Bounds on the magnetization curve of the mixed-spin (1, 1/2) Heisenberg antiferromagnet on a 1/3-depleted body-centred cubic lattice, J = (1/4, 3/4, 1)

Spins 1 (A sites) and 1/2 (B and C sites) sit on an infinite body-centred cubic lattice with 1/3 of its sites removed. Its 3D cell has four sites (A1, A2, B, C), and A2(0,1,0) is A2 shifted by (0,1,0) cells. Each cell's ten bonds form three symmetry classes:
class 1, J₁ = 1/4: A1–A2(0,1,0), A1–A2(−1,1,0) (making chains)
class 2, J₂ = 3/4: A1–B, A1–B(1,0,0), A2–B(0,0,−1), A2–B(1,0,−1) (making one-dimensional strands)
class 3, J₃ = 1: A1–C, A1–C(1,0,0), A2–C, A2–C(1,0,0) (making one-dimensional strands)
H = Σ J Sᵢ·Sⱼ − h Σ Sᶻᵢ counts each bond once, with ħ = 1. Bound the ground-state energy per site e at every h ≥ 0, and the field h* at which all spins become polarized.

Decimal bounds and ranges are rounded outwards (lower ends down, upper ends up). Gaps come from the rounded bounds.

Let c₁, c₂, c₃ be the mean of ⟨S·S⟩ over each class, and m that of ⟨Sᶻ⟩, which by site letter is m = (1/2)m(A) + (1/4)m(B) + (1/4)m(C). Then e = (1/8)c₁ + (3/4)c₂ + c₃ − hm. A piece with total spin T has Tᶻ ≤ T, so any rising line under its levels, plotted against T, is an operator inequality in Tᶻ. Averaged over the piece's symmetry copies, it holds for these means in any state. S₁, S₂, … are a piece's spins as listed, and a sum of spins shares its letter with its quantum number.

The bond A1–A2(0,1,0) has levels −2, −1, 1 at T = 0, 1, 2, so c₁ ≥ max[−2, 2m(A) − 2, 4m(A) − 3].
The bond B–A1 has levels −1, 1/2 at T = 1/2, 3/2, so c₂ ≥ max[−1, (3/2)m(A) + (3/2)m(B) − 7/4].
The bond C–A1 likewise gives c₃ ≥ max[−1, (3/2)m(A) + (3/2)m(C) − 7/4].
(a) On the square {B(1,0,0), C(1,0,0), A1, A1(1,0,0)} (opposite corners first), K = S₁+S₂, L = S₃+S₄ and T = K+L give K·L = (1/2)T(T+1) − (1/2)L(L+1) − (1/2)K(K+1). Its lowest level for each T is −2, −3, −1, 2 at T = 0, 1, 2, 3, and Tᶻ averages to 2m(A) + m(B) + m(C). So
  2c₂ + 2c₃ ≥ max[−3, 4m(A) + 2m(B) + 2m(C) − 5, 6m(A) + 3m(B) + 3m(C) − 7].
(b) On the complete bipartite graph of 2 + 3 sites {A1, A1(1,0,0), B(1,0,0), C(1,0,0), A2(0,1,0)}, K = S₁+S₂, L = S₃+S₄+S₅ and T = K+L give K·L = (1/2)T(T+1) − (1/2)L(L+1) − (1/2)K(K+1). Its lowest level for each T is −6, −5, −3, 0, 4 at T = 0, 1, 2, 3, 4, and Tᶻ averages to 3m(A) + m(B) + m(C). So
  2c₁ + 2c₂ + 2c₃ ≥ max[−6, 3m(A) + m(B) + m(C) − 6, 6m(A) + 2m(B) + 2m(C) − 7, 9m(A) + 3m(B) + 3m(C) − 9, 12m(A) + 4m(B) + 4m(C) − 12].
(c) On the four-arm star {C, A1, A2, A1(−1,0,0), A2(−1,0,0)}, K = S₂+S₃+S₄+S₅ and T = S₁+K give S₁·K = (1/2)T(T+1) − (1/2)K(K+1) − 3/8. Its lowest level for each T is −1, −3/2, −2, −5/2, 2 at T = 1/2, 3/2, 5/2, 7/2, 9/2, and Tᶻ averages to 4m(A) + m(C). So
  4c₃ ≥ max[−5/2, 18m(A) + (9/2)m(C) − 73/4].
(d) The four-arm star {B, A1, A1(−1,0,0), A2(0,0,1), A2(−1,0,1)} has the levels of (c), and Tᶻ averages to 4m(A) + m(B). So
  4c₂ ≥ max[−5/2, 18m(A) + (9/2)m(B) − 73/4].

Minimizing e under these, with c₁ ≤ 1, c₂ ≤ 1/2, c₃ ≤ 1/2, |m(A)| ≤ 1, |m(B)| ≤ 1/2 and |m(C)| ≤ 1/2, gives a broken line:
h | optimal c₁, c₂, c₃ | optimal m(A), m(B), m(C) | e ≥
0 to 3/8 | −7/4, −5/8, −5/8 | −1/3, 1/2, 1/2 | −21/16 − (1/12)h
3/8 to 3/4 | −5/4, −5/8, −5/8 | 0, 1/2, 1/2 | −5/4 − (1/4)h
3/4 to 13/4 | −7/8, −5/8, −5/8 | 1/8, 1/2, 1/2 | −77/64 − (5/16)h
13/4 to 7/2 | −3/4, −3/8, −5/8 | 1/4, 1/2, 1/2 | −1 − (3/8)h
7/2 to 4 | −5/8, −1/4, −5/8 | 3/8, 1/2, 3/8 | −57/64 − (13/32)h
4 to 21/4 | 1/8, 1/8, −5/8 | 3/4, 1/2, 0 | −33/64 − (1/2)h
21/4 to 6 | 1/5, 1/5, −5/8 | 4/5, 1/2, −1/20 | −9/20 − (41/80)h
6 to 49/8 | 1/5, 1/5, −2/5 | 4/5, 1/2, 1/10 | −9/40 − (11/20)h
above 49/8 | 1, 1/2, 1/2 | 1, 1/2, 1/2 | 1 − (3/4)h
As e is concave in h, and its slope is at least −3/4, only the corners need proof, each by a positive combination of the inequalities. For example:
  h = 0: e = (1/8)(c₁ + c₂ + c₃) + (7/8)c₃ + (5/8)c₂ ≥ −3/8 − 35/64 − 25/64 = −21/16
  h = 7/2: e = (1/8)(−m(B)) + (1/24)(2c₃ − 3m(A) − 3m(C)) + (5/8)(c₂ + c₃ − 2m(A) − m(B) − m(C)) + (1/8)(c₁ + c₂ + c₃ − 3m(A) − m(B) − m(C)) + (1/6)c₃ ≥ −1/16 − 7/48 − 25/16 − 7/16 − 5/48 = −37/16
  h = 49/8: e = (3/8)(−m(B)) + (1/16)(c₁ − 4m(A)) + (11/32)(2c₂ − 3m(A) − 3m(B)) + (15/32)(2c₃ − 3m(A) − 3m(C)) + (1/16)(c₁ + c₂ + c₃ − 6m(A) − 2m(B) − 2m(C)) ≥ −3/16 − 3/16 − 77/64 − 105/64 − 3/8 = −115/32

Trial states give upper bounds. In the cone state the spins have azimuth 0° at A1, 0° at A2, 180° at B, 180° at C, advancing by 0°, 180° and 0° per cell along the axes, and one polar angle θ. So e ≤ −sin²θ + cos²θ − (3/4)h cos θ, which is least at cos θ = (3/16)h, up to 1.
State 1 has all spins up: c₁ = 1, c₂ = 1/2, c₃ = 1/2 and m = 3/4, so e ≤ 1 − (3/4)h.

The pieces are added one at a time below. Gaps are relative to 1.000, the size of the trial energy at h = 0. The last column is what the inequalities allow once e is at most the trial energy, before that is rounded.
h | e ≥ from bonds | with (a) | with (b) | with (c) | with (d) | e ≤ | gap | m over its saturated value
0 | −2.000 | −1.625 | −1.563 | −1.469 | −1.313 | −1.000 (cone) | 31% | ≤ 0.50
1 | −2.250 | −1.875 | −1.750 | −1.657 | −1.516 | −1.070 (cone) | 45% | ≤ 0.65
2 | −2.500 | −2.125 | −2.000 | −1.907 | −1.829 | −1.281 (cone) | 55% | ≤ 0.75
3 | −2.750 | −2.375 | −2.250 | −2.157 | −2.141 | −1.632 (cone) | 51% | 0.14 to 0.84
4 | −3.000 | −2.625 | −2.563 | −2.516 | −2.516 | −2.125 (cone) | 39% | 0.28 to 0.93
5 | −3.250 | −3.063 | −3.025 | −3.016 | −3.016 | −2.757 (cone) | 26% | 0.41 to 1.00
6 | −3.563 | −3.563 | −3.525 | −3.525 | −3.525 | −3.500 (state 1) | 2.5% | 0.65 to 1.00

Above h = 49/8 the lower bound equals the polarized state's energy, so h* ≤ 49/8. The cone is lower than that state up to h = 16/3. Small tilts εu, with u = −1, −1, 1, 2 on A1, A2, B, C and reversed with each step along the second axis, do better. As Σ(uᵢ − uⱼ)² is 8, 16 and 36 by class, they change a cell's energy by ε²/2 times hΣSᵢuᵢ² − ΣJSᵢSⱼ(uᵢ − uⱼ)² = (9/2)h − 26, which is negative for h < 52/9. So 5.777 ≤ h* ≤ 6.125.